Do 4pσ and 4fσ cross in OB¹²⁺?

An electron in ℝ³ has H = −½Δ − 8/r_A − 5/r_B in atomic units, with A and B fixed R apart. In ξ = (r_A+r_B)/R and η = (r_B−r_A)/R, the level 4pσ has axial angular momentum m = 0, 2 nodes in ξ and one node in η, and 4fσ has m = 0, no node in ξ and 3 nodes in η (the names are those of the united atom). Are their energies E(R) ever equal?

Bounds are rounded outwards (lower ones down, upper ones up). The column "apart by at least" and the percentage come from the printed bounds.

4pσ starts from charge 13's 4p as −169/32 − (169/12)R². 3sσ and 4pσ never cross, so at large R they end at −32/9 (n = 3 on A) and −2 (n = 4 on A), 4pσ with parabolic numbers n₁ = 2, n₂ = 1. There it is about −2 − 5/R + 15/(4R²).
4fσ starts from charge 13's 4f as −169/32 − 0.6706R². 1sσ, 2pσ, 3dσ and 4fσ never cross, so at large R they end at −32 (n = 1 on A), −25/2 (n = 1 on B), −8 (n = 2 on A) and −32/9 (n = 3 on A), 4fσ with parabolic numbers n₁ = 0, n₂ = 2. There it is about −32/9 − 5/R − 45/(8R²).
These series put 4pσ lower at small R and 4fσ lower at large R.

With E = −2p²/R², 2r_Ar_B(H−E) is the sum of X = −∂(ξ²−1)∂ + p²(ξ²−1) − 13Rξ on ξ > 1 and Y = −∂(1−η²)∂ + p²(1−η²) − 3Rη on |η| < 1. 4pσ pairs X's third eigenvalue α with Y's second β, and 4fσ the lowest with the fourth. As α + β grows with p and vanishes at the level, a level is above a trial energy exactly when its α + β > 0 there. On Laguerre and Legendre series, X and Y are diagonal plus a sum of squares. Dropping the squares beyond a cut gives exact floors under α and β, and zeroing the coefficients beyond it gives ceilings.
At R = 0.4 and p = 0.67, 4pσ has α ≤ −2.41 and β ≤ 2.33, so α + β ≤ −0.08; 4fσ has α ≥ −11.8 and β ≥ 12.2, so α + β ≥ 0.4. So 4pσ < −2(0.67/0.4)² < 4fσ.
At R = 0.7 and p = 1.15, 4pσ has α ≥ −2.7 and β ≥ 2.9, so α + β ≥ 0.2; 4fσ has α ≤ −13.3 and β ≤ 12.7, so α + β ≤ −0.6. So 4fσ < −2(1.15/0.7)² < 4pσ.
Hence they cross between 0.4 and 0.7. At 0.7, cuts at N Laguerre and L Legendre terms give:
N | L | 4fσ | 4pσ | apart by at least | time
4 | 5 | [−5.93, −5.68] | [−5.26, −5.25] | 0.42 | 9 ms

Bisecting [0.4, 0.7], with cuts that enclose each level to 1/30 of their difference before rounding:
R | 4pσ | 4fσ | lower | N, L (each the larger of the two levels')
0.5 | [−5.550, −5.549] | [−5.468, −5.466] | 4pσ | 5, 6
0.6 | [−5.41, −5.40] | [−5.57, −5.56] | 4fσ | 4, 6
0.55 | [−5.479, −5.478] | [−5.512, −5.510] | 4fσ | 4, 7
0.52 | [−5.522, −5.521] | [−5.485, −5.483] | 4pσ | 5, 6
0.54 | [−5.4933, −5.4930] | [−5.5017, −5.5015] | 4fσ | 5, 7
0.53 | [−5.508, −5.507] | [−5.493, −5.492] | 4pσ | 5, 7
0.535 | [−5.5004, −5.5003] | [−5.4971, −5.4969] | 4pσ | 5, 7
0.538 | [−5.4960, −5.4959] | [−5.4998, −5.4997] | 4fσ | 5, 7
0.536 | [−5.49889, −5.49886] | [−5.49793, −5.49790] | 4pσ | 5, 8
0.537 | [−5.4975, −5.4974] | [−5.4989, −5.4988] | 4fσ | 5, 7
A crossing lies in [0.536, 0.537], a range of 0.19%. The product RE falls as R grows, by the virial theorem, so the energy there is between 0.537×(−5.4975)/0.536 ≥ −5.508 and 0.536×(−5.4988)/0.537 ≤ −5.488, using long cuts for 4pσ's floor at 0.537 and its ceiling at 0.536.

There, uncertified, 4pσ has kinetic energy 4.72, ⟨ξ⟩ = 2.93 and ⟨η⟩ = −0.26 in its eigenfunctions of X and Y, and 4fσ has 5.99, 3.80 and −0.03, so the slopes differ by 1.27/0.536 ≈ 2.4. Both have m = 0, yet the non-crossing rule fails, because α is a further conserved quantity: about −2.58 for 4pσ and −12.4 for 4fσ.

Since RE falls, on a stretch [x, y] the difference 4pσ − 4fσ is at least (y × 4pσ's floor at y − x × 4fσ's ceiling at x)/y:
on [0.99, 1.2], (0.99×6.2 − 1.2×4.6)/1.2 ≥ 0.515;
on [0.87, 0.99], (0.87×5.9 − 0.99×4.9)/0.99 ≥ 0.284;
on [0.783, 0.87], (0.783×5.82 − 0.87×5.01)/0.87 ≥ 0.228;
on [0.723, 0.783], (0.723×5.72 − 0.783×5.13)/0.783 ≥ 0.151;
on [0.7, 0.723], (0.7×5.68 − 0.723×5.22)/0.723 ≥ 0.279.
That excludes a crossing from 0.7 to 1.2.